Frustrating spins 1 on an 8-site fragment of the face-centred cubic lattice

All 8 sites have spin s = 1. H = Σ J Sᵢ·Sⱼ over 13 bonds:
J = 1 on 1–2, 1–5, 3–4, 3–6, 4–5, 4–7, 5–6, 6–7, 6–8
J = x on 2–5, 4–6, 5–7, 7–8
As x rises from 0, bound the first point x* at which the ground state's total spin changes.

Bounds are rounded outwards (lower ones down, upper ones up), and the intercepts and slopes of the states' lines are rounded up. Percentages come from the printed bounds.

Write H = A + xB. For x ≤ 0, Lieb–Mattis applies to the sublattices {1,4,6} and {2,3,5,7,8}, of spins 3×1 = 3 and 5×1 = 5, so S = 2. Let E be the lowest energy with S = 2, and F that of the other 8 sectors. Certified diagonalization (<0.1 s) gives, at x = 0:
S | multiplets | energy ≥ | slope ⟨B⟩ ≤
0 | 91 | −10.089 | 1.817
1 | 232 | −11.039 | 2.909
2 | 280 | −11.668 | 3.720
3 | 238 | −10.073 | 3.683
4 | 154 | −7.829 | 3.576
5 | 76 | −5.014 | 3.436
The 3 sectors left out have energy ≥ −1.359.

Split B into solvable pieces, with S(…) summing spins:
  S₇·S(5,8) ≥ −1×(2 + 1) = −3
  S₂·S₅ ≥ −1×(1 + 1) = −2
  S₄·S₆ ≥ −1×(1 + 1) = −2
So B ≥ −3 − 2 − 2 = −7. By Weyl, F ≥ −11.039 − 7x while E's state at x = 0 gives E ≤ −11.667 + 3.72x, so x* ≥ 0.628/10.72 ≥ 0.0585.

E and F are concave, so they lie above their chords and below their states' lines ⟨A⟩ + x⟨B⟩. The spin holds while one of E's lines is under F's chords, and has changed once one of F's lines is under E's chords. A coarse scan first finds the spin changed at x = 1, so start there.
x = 1: E ≥ −8.573 with line −7.115 − 1.457x, and F ≥ −10.121 (S = 0) with line −7.923 − 2.196x.
  −11.667 + 3.72x minus F's chord is −0.628 at 0 and 2.174 at 1, so x* ≥ 1×0.628/2.802 ≥ 0.22.
  −7.923 − 2.196x minus E's chord is 3.745 at 0 and −1.546 at 1, so x* ≤ 1×3.745/5.291 ≤ 0.71.
x = 0.5: E ≥ −9.86 with line −11.589 + 3.461x, and F ≥ −9.763 (S = 1) with line −10.303 + 1.084x.
  [0, 0.5] is safe: at worst, at 0.5, −9.858 < −9.763.
  −11.589 + 3.461x minus F's chord is −0.0955 at 0.5 and 1.993 at 1, so x* ≥ 0.5 + 0.5×0.0955/2.0885 ≥ 0.522.
  −10.303 + 1.084x minus E's chord is 0.099 at 0.5 and −0.646 at 1, so x* ≤ 0.5 + 0.5×0.099/0.745 ≤ 0.567.
x = 0.6: E ≥ −9.519 with line −11.522 + 3.34x, and F ≥ −9.671 (S = 1) with line −10.147 + 0.797x.
  −11.589 + 3.461x minus F's chord is −0.0955 at 0.5 and 0.1586 at 0.6, so x* ≥ 0.5 + 0.1×0.0955/0.2541 ≥ 0.5375.
  −10.303 + 1.084x minus E's chord is 0.099 at 0.5 and −0.1336 at 0.6, so x* ≤ 0.5 + 0.1×0.099/0.2326 ≤ 0.5426.
x = 0.54: E ≥ −9.7216 with line −11.5672 + 3.4181x, and F ≥ −9.7222 (S = 1) with line −10.2307 + 0.942x.
  −11.5672 + 3.4181x minus F's chord is −0.09515 at 0.5 and 0.000774 at 0.54, so x* ≥ 0.5 + 0.04×0.09515/0.095924 ≥ 0.5396.
  −10.2307 + 0.942x minus E's chord is 0.1003 at 0.5 and −0.00042 at 0.54, so x* ≤ 0.5 + 0.04×0.1003/0.10072 ≤ 0.5399.

So 0.5396 ≤ x* ≤ 0.5399. The width is 0.056% of the lower end, and Weyl's bound reached 11% of that end. To first order in x, S = 1 would cross at (−11.039 + 11.668)/(3.72 − 2.909) ≈ 0.776. Classical spins start to cant near 0.500. Further diagonalization finds a ground state with S = 1 at x = 0.541; S = 0 at x = 1, 1.5, 2, 3, 5 and 10.